Weighted clusters for the spin-1/2 Heisenberg model on a bond-depleted triangular lattice, J = (1, 1, 0.8, −0.5)

Spins 1/2 sit on an infinite triangular lattice with 2/9 of its bonds removed. Its 2D cell has nine sites (A, B1 to B6, C1, C2), and C2(1,0) is C2 shifted by (1,0) cells. Each cell's 21 bonds form four symmetry classes:
class 1, J₁ = 1: B1–C2(1,0), B2–C1, B3–C2(0,1), B4–C1(0,−1), B5–C1(−1,0), B6–C2 (making three-arm stars)
class 2, J₂ = 1: B1–B5(1,−1), B2–B6(1,0), B3–B4(0,1) (making dimers)
class 3, J₃ = 0.8: A–B1, A–B2, A–B3, A–B4, A–B5, A–B6 (making six-arm stars)
class 4, J₄ = −0.5: B1–B2, B1–B4, B2–B3, B3–B5, B4–B6, B5–B6 (making hexagons)
H = Σ J Sᵢ·Sⱼ counts each bond once, with ħ = 1. Bound the ground-state energy per site, e.

Bounds are rounded outwards (lower ones down, upper ones up), and a tiny safety margin can shift even round values. Unless stated otherwise, gaps and percentages come from the printed numbers.

Let c₁, c₂, c₃, c₄ be the means of ⟨S·S⟩ over each class. Then e = (2/3)c₁ + (1/3)c₂ + (8/15)c₃ − (1/3)c₄. Adding angular momenta shows −c₄ ≥ −1/4 on a bond, 3c₁ ≥ −5/4 on a three-arm star (C1, B2, B4(0,1), B5(1,0)), c₁ + c₂ + c₃ ≥ −5/4 on a three-arm star (B1, A, C2(1,0), B5(1,−1)) and 6c₃ ≥ −2 on a six-arm star (A, B1, B2, B3, B4, B5, B6). Multiplying by 1/3, 1/9, 1/3 and 1/30 and summing gives e ≥ −0.7056.

Any state bounds e from above. These repeat a unit along the given cell vectors, perhaps with commuting or disjoint gates on top, so that interval arithmetic can evaluate them on the infinite lattice.
optimized unit | repeated by | e ≤
27 unentangled spins | (1,0) (1,−3) | −0.3283
27 spins with 63 commuting gates exp(−iθSᶻSᶻ), one a bond, in local axes | (1,0) (1,−3) | −0.4417
one 16-site and one 2-site cluster | (1,0) (1,−2) | −0.4476
one 15-site and one 12-site cluster joined by four 4-site and two 3-site gates | (1,1) (1,−2) | −0.4699

For Anderson's cluster bound, spread one cell's total couplings, 6 for c₁, 3 for c₂, 4.8 for c₃ and −3 for c₄, over the matching terms in a cluster, to make an operator W. Averaged over its symmetry copies, ⟨W⟩ = 9e in the ground state, so e ≥ λ/9 for its lowest eigenvalue λ. The weights can be tuned, and other terms added with weights that cancel over equivalent places, since neither changes that average. These are six of 47 clusters tried with tuned weights, each the best trade-off of bound and simplicity in its size range, except V, picked as a weaker contrast:
I, a square with three of its nine neighbours: B1, B2, B6(1,0), C2(1,0), A, B5(1,−1), B3(1,−1)
II, a class-1 bond with its six neighbours and one further site: B1, C2(1,0), B2, A, B6(1,0), B5(1,−1), B3(1,−1), B4, B6
III, B1 with its five neighbours and five further sites: B1, A, B2, B4, B5(1,−1), C2(1,0), C1(0,−1), B3(1,−1), B6, B6(1,0), B5
IV, a class-1 bond with its six neighbours and five further sites: B1, C2(1,0), B2, A, B6(1,0), B5(1,−1), B3(1,−1), B4, C1(0,−1), B3, B6, B5, B4(1,0)
V, C1 with its three neighbours and nine further sites: C1, B2, B4(0,1), B5(1,0), B3, B1(0,1), B6(1,0), A, A(1,0), A(0,1), B1, B3(1,0), B6(0,1)
VI, a class-4 bond with its seven neighbours and five further sites: B1, B2, A, B4, C2(1,0), B6(1,0), B3, B5(1,−1), C1, B6, B5, B3(1,−1), B4(1,0), A(1,−1)

The table has certified lower bounds on e, with the number of free weights in brackets. The gap is from a row's best bound to the best trial state's energy, relative to that energy's magnitude, 0.4699.
cluster | sites | bonds by class | equal weights | tuned weights | added pair terms | added four-site terms | gap | seconds
I | 7 | 3+2+2+2 | −0.6568 | −0.5918 (5) | −0.5878 (10) | −0.5818 (24) | 24% | <0.1
II | 9 | 3+2+4+4 | −0.6515 | −0.5625 (9) | −0.5502 (17) | −0.5438 (46) | 16% | 0.5
III | 11 | 5+2+5+5 | −0.6292 | −0.5433 (13) | −0.5322 (30) | not run | 13% | 0.8
IV | 13 | 5+3+6+8 | −0.6109 | −0.5310 (18) | −0.5204 (46) | not run | 11% | 8
V | 13 | 3+3+9+6 | −0.5921 | −0.5525 (3) | −0.5432 (6) | not run | 16% | 3
VI | 14 | 4+3+8+8 | −0.6321 | −0.5280 (19) | −0.5159 (54) | not run | 9.8% | 13
On VI, tuned weights close 64% of the gap from −0.6321 and added pair terms 7.5%. The 11 sites of III beat the 13 of V by 0.011.

Number the sites of III from 1 to 11. Each row's terms share its weight evenly.
for | terms | equal weight | mean in a ground state of that W | tuned weight
c₁ | 1–6 | 1.2 | −0.068 | 2.43
c₁ | 4–7 | 1.2 | −0.659 | 0.61
c₁ | 5–7 | 1.2 | −0.052 | 1
c₁ | 6–8 | 1.2 | −0.677 | 1.09
c₁ | 6–10 | 1.2 | −0.231 | 0.87
c₂ | 1–5 | 1.5 | −0.713 | 2.5
c₂ | 3–10 | 1.5 | −0.648 | 0.5
c₃ | 1–2 | 0.96 | −0.113 | 1.87
c₃ | 2–3 | 0.96 | −0.186 | 0.79
c₃ | 2–4 | 0.96 | −0.226 | 0.74
c₃ | 2–9 | 0.96 | −0.443 | 0.71
c₃ | 2–11 | 0.96 | −0.435 | 0.69
c₄ | 1–3 | −0.6 | 0.065 | −0.59
c₄ | 1–4 | −0.6 | −0.030 | −0.81
c₄ | 4–9 | −0.6 | 0.180 | 0
c₄ | 5–8 | −0.6 | −0.047 | −1.9
c₄ | 9–11 | −0.6 | 0.248 | 0.3
Equal weights let c₁ be −0.677 on 6–8 but −0.052 on the equivalent 5–7. Tuning gives these two terms the weights 1.1 and 1.0, and both means become −0.312 in a mixture of the tuned W's lowest states. For total Sᶻ = 1/2, 3/2, 5/2, 7/2, 9/2, W's lowest levels are −4.8910, −4.8910, −4.7712, −3.5449, −1.7097, and no other sector goes below the least of them. With these rounded weights, interval Cholesky factorization proves W ≥ −4.8911, so e ≥ −0.5435. The table's −0.5433 comes from a separate certificate, with the weights tuned to seven decimals.

That optimum still tells apart operators that the lattice makes equivalent. Added terms equalize the sets (a), (b) and (c) in turn, each the best of up to four tried, using seven of the 17 further free weights.
set | added terms | mean just before its turn | weight
(a) | S·S on 1–8 | −0.002 | −0.04
(a) | S·S on 1–10 | 0.023 | 0.44
(a) | S·S on 4–5 | −0.024 | −0.674
(a) | S·S on 8–10 | 0.133 | 0.274
(b) | S·S on 1–9 | 0.129 | −0.33
(b) | S·S on 3–4 | 0.160 | 0.057
(b) | S·S on 3–11 | 0.167 | 0.113
(b) | S·S on 4–11 | 0.217 | 0.16
(c) | S·S on 2–6 | 0.087 | 0.438
(c) | S·S on 2–7 | 0.025 | −0.438
The 17 earlier weights are now 2.756, 0.119, 0.7, 1.264, 1.161, 2.67, 0.33, 2.118, 0.668, 0.639, 0.633, 0.742, −0.453, −1.214, 0.18, −1.751, 0.238. With this rounding, W ≥ −4.8303, so e ≥ −0.5367, a gain of 0.0068. With unrounded weights, the three steps bring 62%, 15% and 23% of the gain. The table's −0.5322 comes from a separate certificate, with all 30 free weights tuned to seven decimals.

The best lower bound is the table's entry for VI with added pair terms, whose certificate isn't printed. So −0.5159 ≤ e ≤ −0.4699, which is 0.1416 to 0.1876 below the unentangled state's −0.3283. Diagonalizing 18 sites with periods (1,0) (1,−2) gives an uncertified −0.4963.
uncertified mean | optimum of cluster VI | best trial state | difference × coefficient in e
c₁ | −0.3159 | −0.2850 | 0.0206
c₂ | −0.3844 | −0.3302 | 0.0181
c₃ | −0.2694 | −0.2504 | 0.0101
c₄ | 0.1002 | 0.1091 | −0.0030
The last column adds up to 0.0458, which differs from cluster VI's gap of 0.0460 owing to rounding.

Retuning cluster IV, without added terms, at other values of J₂ gives these bounds, beside its uncertified means:
J₂ | e ≥ | c₁ | c₂ | c₃ | c₄
0.25 | −0.4992 | −0.41 | 0.20 | −0.32 | 0.22
0.5 | −0.4833 | −0.39 | 0.10 | −0.32 | 0.21
0.75 | −0.4976 | −0.32 | −0.36 | −0.29 | 0.12
1.25 | −0.5696 | −0.30 | −0.49 | −0.27 | 0.07
1.5 | −0.6116 | −0.29 | −0.52 | −0.26 | 0.06
2 | −0.7026 | −0.26 | −0.57 | −0.26 | 0.05
Used as a trial state at another J₂, the original ground state has energy e + ((1/3)c₂)(J₂ − 1), which can't be below that row's bound. Since e ≤ −0.4699, J₂ = 2 gives c₂ ≥ (−0.7026 + 0.4699)/(1/3) ≥ −0.699 and J₂ = 0.5 gives c₂ ≤ (−0.4833 + 0.4699)/(−1/6) ≤ 0.081.